Grand potential of free fermions on the Shastry–Sutherland lattice with two types of bond at T = 1/2

The infinite Shastry–Sutherland lattice has sites A, B, C and D in each cell (r₁,r₂). With a bare letter meaning cell 0, the bonds of type 1 are the translates of A–B, A–B(−1,0), A–C, A–C(0,−1), B–D, B–D(0,−1), C–D and C–D(−1,0); those of type 2 are the translates of A–D(−1,−1) and B–C. Spinless fermions hop with the one-particle matrix h, whose elements are −2 on type 1 and −1 on type 2, with site energies 2 on A and 0 on B, C, D measured from the chemical potential. With Boltzmann's constant 1, bound W = 1/4 − T ln 2 − Ω, where Ω is the grand potential per site.

Bounds are rounded outwards (lower ones down, upper ones up), and the gaps between them come from the printed numbers.

Over h's eigenvalues ε, Ω = ⟨ε⟩/2 − T⟨ln 2cosh(ε/2T)⟩. So W is the mean of g(x) = (1/2) ln cosh(√x) over the spectrum of x = h². As a sum of T ln(1 + x/ν²) over Matsubara frequencies ν, g has derivatives of alternating sign. The absolute entries of h map the site weights (5, 4, 4, 4) to (46, 40, 40, 37), at most 10 times as much, so x ≤ 100.

Summing the squares in a row of hᵏ gives the diagonal of h²ᵏ.
At A, h²: 5×2² + 1² = 21; h⁴: 21² + 3×8² + 6² + 4×4² + 8×2² = 765; h⁶: 4×80² + 52² + 4×24² + 4×22² + 21² + 9×8² + 8×4² = 33689; h⁸: 765² + 424² + 2×408² + 356² + 4×280² + 6×88² + 2×72² + 6×64² + 2×56² + 4×48² + 4×32² + 16×16² + 8² = 1643417.
At B and C, h²: 4×2² + 1² = 17; h⁴: 17² + 4×8² + 4×4² + 8×2² = 641; h⁶: 2×80² + 76² + 72² + 26² + 25² + 4×24² + 3×22² + 2×12² + 11×8² + 6×4² = 29905; h⁸: 641² + 416² + 3×408² + 2×280² + 2×264² + 136² + 128² + 120² + 112² + 4×96² + 2×88² + 2×72² + 6×64² + 4×48² + 6×32² + 14×16² + 8² = 1547649.
At D, h²: 4×2² + 1² = 17; h⁴: 17² + 3×8² + 6² + 4×4² + 8×2² = 613; h⁶: 2×76² + 2×72² + 2×26² + 4×24² + 3×22² + 21² + 4×12² + 9×8² + 4×4² = 28685; h⁸: 613² + 424² + 2×408² + 356² + 4×264² + 2×136² + 2×128² + 2×120² + 2×112² + 2×104² + 2×88² + 6×64² + 2×56² + 4×48² + 8×32² + 12×16² + 8² = 1506153.

For k = 0, 1, …, the moments mₖ = ⟨xᵏ⟩ begin 1, 18, 665, 30546, 1561217, 85360898, 4897497785, 291479040290. The means of (100 − x)xᵏ begin 82, 1135, 35954, 1493383, 70760802, 3638592015.

A Gauss, Radau or Lobatto rule replaces the spectrum by a few weighted nodes with the same moments up to order K, fixing none, one or both ends of x's range as nodes. The others are the roots of a polynomial that is orthogonal under the weight which vanishes at those ends. The rule integrates a Hermite interpolant of g, whose remainder has one sign, so rules with a node at 0 give lower bounds and the others upper bounds.
K = 1: Lobatto gives (41/50) g(0) + (9/50) g(100), so W ≥ 0.837.
   Gauss gives g(18), so W ≤ 1.775.
K = 2: Radau gives (341/665) g(0) + (324/665) g(665/18), so W ≥ 1.311.
   Radau gives 0.9517 g(1135/82) + (341/7065) g(100) ≈ 1.441 + 0.225, so W ≤ 1.666.
K = 3: Lobatto gives 0.4617 g(0) + 0.524422 g(31.6775) + 0.01388 g(100) ≈ 0 + 1.2940 + 0.0646, so W ≥ 1.358.
   Gauss, from the roots of 341x² − 18576x + 107603, gives 0.7237 g(6.590) + 0.2763 g(47.89) ≈ 0.6802 + 0.8603, so W ≤ 1.541.
K = 4: Radau, from the roots of 107603x² − 7788816x + 105151189, gives 0.34720 g(0) + 0.48064 g(17.953) + 0.17216 g(54.432) ≈ 0 + 0.852 + 0.575, so W ≥ 1.427.
   Radau, from the roots of x² − 49.186x + 242.35, gives 0.6793 g(5.554) + 0.3166 g(43.63) + 0.004131 g(100) ≈ 0.5681 + 0.9359 + 0.0192, so W ≤ 1.524.

Gaps are relative to the last row's midpoint, W ≈ 1.47, and some odd K are skipped.
K | W ≥ | W ≤ | gap/W
5 | 1.439 | 1.498 | 4.0%
6 | 1.458 | 1.493 | 2.4%
7 | 1.462 | 1.484 | 1.5%
8 | 1.468 | 1.482 | 0.95%
10 | 1.4723 | 1.4775 | 0.35%
12 | 1.4736 | 1.4758 | 0.15%
14 | 1.47417 | 1.47506 | 0.061%
16 | 1.47440 | 1.47478 | 0.026%
18 | 1.47450 | 1.47467 | 0.012%
20 | 1.474549 | 1.474620 | 0.0048%
These rules and 20 exact moments took 0.3 s. The high-temperature series begins 9/2 − 665/24 + 1697/5 − 3791527/720 ≈ −4950, with growing terms. At K = 8, knowing only x ≤ 200 gives W ≤ 1.483, and having no ceiling W ≤ 1.484, which multiply the gap by 1.1 and 1.1.

Now reverse the hopping's sign on the bonds A–C and B–D and their translates.
At A, h²: 5×2² + 1² = 21; h⁴: 21² + 3×8² + 3×6² + 4×4² + 6×2² = 829; h⁶: 2×88² + 2×80² + 68² + 2×26² + 5×24² + 21² + 2×18² + 2×16² + 4×12² + 8×8² + 4×4² = 39897.
At B and C, h²: 4×2² + 1² = 17; h⁴: 17² + 4×8² + 6² + 4×4² + 7×2² = 673; h⁶: 88² + 80² + 76² + 72² + 41² + 26² + 5×24² + 22² + 2×18² + 2×12² + 10×8² + 6×4² = 32497.
At D, h²: 4×2² + 1² = 17; h⁴: 17² + 3×8² + 6² + 4×4² + 8×2² = 613; h⁶: 2×76² + 2×72² + 5×24² + 2×22² + 21² + 2×18² + 2×16² + 8×8² + 6² + 8×4² = 28045.
The moments become 1, 18, 697, 33234, 1752769, 98706178, …, first differing at m₂. With the same K for both models, it takes K = 7 to prove that this raises Ω, by W ≤ 1.459 against the old bound, W ≥ 1.462.